The form factor and mean inverse square radius of a particle in an exponential well, for l = 1

One particle moves in the 3D continuum with H = −½∇² + V, where V = −8 exp(−r). Its lowest state with angular momentum l = 1 is ψ, with energy E₀. Enclose the form factor F = ⟨sin(qr)/(qr)⟩ at q = 1 and the mean inverse square radius ⟨1/r²⟩, using trial functions that are r exp(−κr) times a polynomial of n terms. Bounds are rounded outwards. Widths are taken from the printed bounds; other table entries, intermediate steps and diagnostics use unrounded values.

The bound τ is rounded up, except where it multiplies another number. The table's energies E and the margin after “within” are rounded up too.

Since r exp(−r) ≤ 1/e < 3/8, V ≥ −3/r, and the second l = 1 level is at least that Coulomb problem's, β = −1/2.

Take the radial trial function φ = (1 + 3r)g, with g = r exp(−9r/4). Averages over the density g²r² are [rᵏ exp(−μr)] = (19683/256)(k + 4)!/(9/2 + μ)^(k + 5). Hφ = hg, with h = −3/(2r) + 567/32 − 243r/32 + (−8 − 24r) exp(−r). The squared norm is 1 + 20/3 + 40/3 = 21, while [(1 + 3r)h] ≈ −27/16 + 423/32 + 405/8 − 135/4 − 2.933183 − 15.99918 − 26.18047 ≈ −16.7066 and [h²] ≈ 13.4617. So E ≈ −0.79555, which before rounding leaves the variance σ² ≈ 0.0081304. By Temple and Eckart, φ's angle to ψ has tan θ ≤ τ = σ/(β − E) = 0.090168/0.29555 ≈ 0.3051.

Expanding ⟨ψ|A|φ⟩ about either state shows that their means differ by at most τ(Δ + Δ_ψ), where Δ and Δ_ψ are the standard deviations of A in φ and ψ. For A = sin(r)/(r), φ has ⟨A⟩ ≈ 0.6606 and ⟨A²⟩ ≈ 0.48495, so Δ = 0.2203. The gap limits ψ's spread: Aψ's excited part has the energy ½⟨A′²⟩, so Δ_ψ² ≤ ⟨A′²⟩/(2(β − E)) ≤ 0.6504², as |A′| ≤ 1/2. So ⟨A⟩ ≤ 0.6606 + 0.3051×(0.2203 + 0.6504) ≈ 0.9263, and likewise ⟨A⟩ ≥ 0.395.

For A = 1/r², Hardy's inequality for l = 1 gives A ≤ 8T/9. For l = 1, the kinetic energy T obeys T/2 − 3/r ≥ −9/4, so T ≤ 2(H + 9/4). The error δ = φ − ψ cos θ has ‖δ‖² ≤ τ²/(1 + τ²) = 0.0852 and, by Temple, ⟨δ|H − E₀|δ⟩ = E − E₀ ≤ σ²/(β − E) = 0.02751. So ⟨δ|T|δ⟩ ≤ 2(0.0275 + 0.0852×1.454) ≈ 0.303. In φ, ⟨A⟩ = 93/112 ≈ 0.8304, and since √⟨A⟩ is a norm, cos θ √⟨A⟩ in ψ is within 0.519 of 0.9112. That gives [0.15, 2.24].

Each row takes the round κ with the least τ, in a range set by a numerical estimate of ⟨r⟩, with round coefficients up to n = 2 and Ritz vectors beyond, all evaluated in exact rationals. The times leave out the search:
n | κ | ms | E | σ | τ | F in φ | in ψ | ⟨1/r²⟩ in φ | in ψ
1 | 7/5 | 0.3 | −0.757649 | 0.389 | 1.51 | 0.5398 | [−0.96, 1.00] | 0.6533 | [0.0, 20.7]
2 | 9/4 | 0.8 | −0.795551 | 0.0902 | 0.306 | 0.6606 | [0.395, 0.927] | 0.8304 | [0.15, 2.24]
3 | 7/3 | 2 | −0.798339 | 0.0432 | 0.145 | 0.6410 | [0.514, 0.768] | 0.7722 | [0.39, 1.31]
4 | 7/4 | 3 | −0.798816 | 0.0363 | 0.122 | 0.6367 | [0.529, 0.744] | 0.7686 | [0.44, 1.21]
6 | 5/2 | 4 | −0.798982 | 0.00550 | 0.0184 | 0.6369 | [0.620, 0.654] | 0.7694 | [0.713, 0.828]
8 | 5/2 | 7 | −0.798985 | 0.000858 | 0.00287 | 0.6369 | [0.6343, 0.6395] | 0.7694 | [0.760, 0.779]
12 | 7/3 | 15 | −0.798985 | 3.12×10⁻⁵ | 0.000105 | 0.63688 | [0.63679, 0.63698] | 0.76940 | [0.76907, 0.76972]

The last intervals are 0.030% and 0.084% of their middles wide. Finite differences (uncertified) give F = 0.6369 and ⟨1/r²⟩ = 0.7694, and the rest of the spectrum from 0, so β keeps 37% of the gap. The worked φ's true tan θ is 0.055, against 0.31. For F, the true Δ_ψ is 0.235, against the last row's bound of 0.647.